Bose–Hubbard model on the zigzag chain at filling 1/2

Each site of the infinite zigzag chain (short bonds join i to i + 1, and long bonds i to i + 2) holds any number of bosons, n = b†b. A site has 2 short bonds and 2 long bonds.
H = −Σ_short K_ij − ½ Σ_long K_ij + Σ u_i, with K_ij = b_i†b_j + h.c. and u = 8n(n − 1).
Bound e, the lowest energy per site at mean density ⟨n⟩ = 1/2.

Bounds and percentage ranges are rounded outwards (lower ends down, upper ends up). Gaps and other percentages come from the printed numbers.

Anderson's bound writes H as a sum of overlapping cluster Hamiltonians h, each at least its lowest level. Single bonds need no chemical potential here. Each h conserves N = Σ n, so small N can be diagonalized (levels at or near the minimum are rounded down, to certified floors). For the tail of large N, h is bounded by a sum of one-site floors, since ±K_ij ≤ n_i + n_j.
A short bond has h = −K₁₂ + (1/3)(u₁ + u₂). On |1, 1⟩, |2, 0⟩ (symmetrized) it is [0, −2; −2, 16/3]. For N = 0…2 the lowest levels are 0, −1.0001, −0.667. For whole n the floor is (8/3)n² − (11/3)n ≥ 5n − 20/3 on each end, so h ≥ 5N − 40/3, which is at least 1.6666 from N = 3 on.
A long bond has 1/2 times the h of a short bond.
So e ≥ −1.0001 − 0.5001 ≥ −1.501.

For the star of bonds around a site, let h be 0.53u + 0.39n at the centre, plus the mean of 0.31u + 0.26n − K over its 2 short neighbours, plus the mean of 0.16u + 0.1n − 0.5K over its 2 long neighbours. For N = 0…6 the lowest levels are 0, −0.551, −0.7064, −0.7073, −0.554, 0.001, 1.21. For whole n the floor is 4.24n² − 5.35n ≥ 2n − 3.11 on the centre, 1.24n² − 1.61n ≥ 2n − 2.37 on each of 2 tips and 0.64n² − 0.84n ≥ 2n − 3.12 on each of 2 tips, so h ≥ 2N − 14.09, which is at least −0.09 from N = 7 on. The stars add up to H with u replaced by u + 0.75n, so e ≥ −0.375 − 0.7073 ≥ −1.083.

Trial states bound e from above. The best Gutzwiller product of one-site states that was found has probabilities P(0), P(1), … ≈ 0.509, 0.482, 0.009, <0.001, … with |⟨b⟩| = 0.59. From its unrounded amplitudes, on-site energy 0.144 and hopping −1.04 give e ≤ −0.896. Products of clusters of 2 sites, holding 1/2 of the short bonds, give −0.922. Matrix-product states of bond dimension 2, 4, 8 and 12 give −0.995, −1.010, −1.012 and −1.012.

In the table, a cluster's bonds first have equal weights within a class, each with its share of its ends. Then each u, n and bond gets its own weight. The chemical potential is optimized for every entry. Sectors up to the listed N (lower for a row's smaller clusters) are certified one by one, on symmetric states, which hold the lowest level by Perron–Frobenius. A double star is a bond and every bond that touches it. A star's rim is the bonds among its tips. 'With all neighbours' adds every adjacent site, and all bonds among them. Gaps from the reweighted bounds to −1.012 are relative to T = 1.14, the size of the hopping energy in the matrix-product state.
clusters | sites | N ≤ | states in the largest sector | e ≥ (equal) | e ≥ (reweighted) | gap | seconds
bonds | 2, 2 | 24 | 13 | −1.501 | −1.501 | 43% | 0.2
triangles | 3 | 5 | 12 | −1.151 | −1.151 | 12% | 0.06
two triangles on one bond | 4 | 6 | 44 | −1.152 | −1.146 | 12% | 0.1
stars | 5 | 8 | 175 | −1.083 | −1.082 | 6.1% | 0.2
stars with their rims | 5 | 8 | 255 | −1.079 | −1.074 | 5.4% | 0.4
6 consecutive sites | 6 | 9 | 1001 | −1.086 | −1.071 | 5.2% | 0.6
double stars | 6, 7 | 10 | 4032 | −1.067 | −1.051 | 3.4% | 2
triangles with all neighbours | 7 | 10 | 4032 | −1.057 | −1.047 | 3.1% | 1
bonds with all neighbours | 6, 7 | 10 | 4032 | −1.070 | −1.047 | 3.1% | 2
8 consecutive sites | 8 | 11 | 15912 | −1.063 | −1.046 | 3.0% | 3
9 consecutive sites | 9 | 13 | 101850 | −1.046 | −1.035 | 2.0% | 41

Once averaged over the lattice's symmetries, a state has the same ⟨n⟩, ⟨u⟩ and ⟨K⟩ throughout each class, and reweighting exploits that. The optimum of the equally weighted 9 consecutive sites has these uncertified averages:
part | averages | its best share of the class's u or K
α: 2 sites of degree 2 | ⟨n⟩ = 0.51, ⟨u⟩ = 0.113 | 0.05
β: 2 sites of degree 3 | ⟨n⟩ = 0.51, ⟨u⟩ = 0.123 | 0.12
γ: 2 sites of degree 4 | ⟨n⟩ = 0.50, ⟨u⟩ = 0.123 | 0.28
δ: 2 sites of degree 4 | ⟨n⟩ = 0.49, ⟨u⟩ = 0.119 | 0.35
ε: 1 site of degree 4 | ⟨n⟩ = 0.49, ⟨u⟩ = 0.118 | 0.20
2 short bonds α–β | ⟨K⟩ = 0.87 | 0.07
2 long bonds α–γ | ⟨K⟩ = 0.77 | 0.19
2 short bonds β–γ | ⟨K⟩ = 0.79 | 0.19
2 long bonds β–δ | ⟨K⟩ = 0.72 | 0.23
2 short bonds γ–δ | ⟨K⟩ = 0.78 | 0.33
2 long bonds γ–ε | ⟨K⟩ = 0.70 | 0.39
2 short bonds δ–ε | ⟨K⟩ = 0.77 | 0.41
1 long bond δ–δ | ⟨K⟩ = 0.70 | 0.19
After reweighting, ⟨u⟩ = 0.122 on sites, ⟨K⟩ = 0.79 on short bonds and ⟨K⟩ = 0.73 on long bonds. Leaving the weights of n, of u or of the bonds unoptimized gives −1.038, −1.042 or −1.046. With all weights free, also making equivalent sites agree on every P(n) up to n = 4 adds nothing visible. At the reweighted optimum (−1.035) the 9-site cluster has N = 4 and 5 with weights 0.50 and 0.50, and P(n) ≈ 0.508, 0.485, 0.007, <0.001, … on a site of degree 4, against 0.508, 0.485, 0.007, <0.001, … in the matrix-product state. Thus −1.035 ≤ e ≤ −1.012, and the Gutzwiller bound is too high by 10% to 13% of T.

With the hopping scaled by s, using reweighted triangles with all neighbours:
s | e ≥ | Gutzwiller e ≤ | its largest |⟨b⟩|
1/4 | −0.236 | −0.196 | 0.52
1/2 | −0.490 | −0.411 | 0.55
3/4 | −0.762 | −0.644 | 0.57
5/4 | −1.345 | −1.164 | 0.61
3/2 | −1.653 | −1.446 | 0.62
2 | −2.294 | −2.047 | 0.64
As e is concave in s, the true hopping energy at s = 1 is at least (−2.294 + 1.012)/1 = −1.282 and at most (−1.012 + 0.49)/0.5 = −1.044.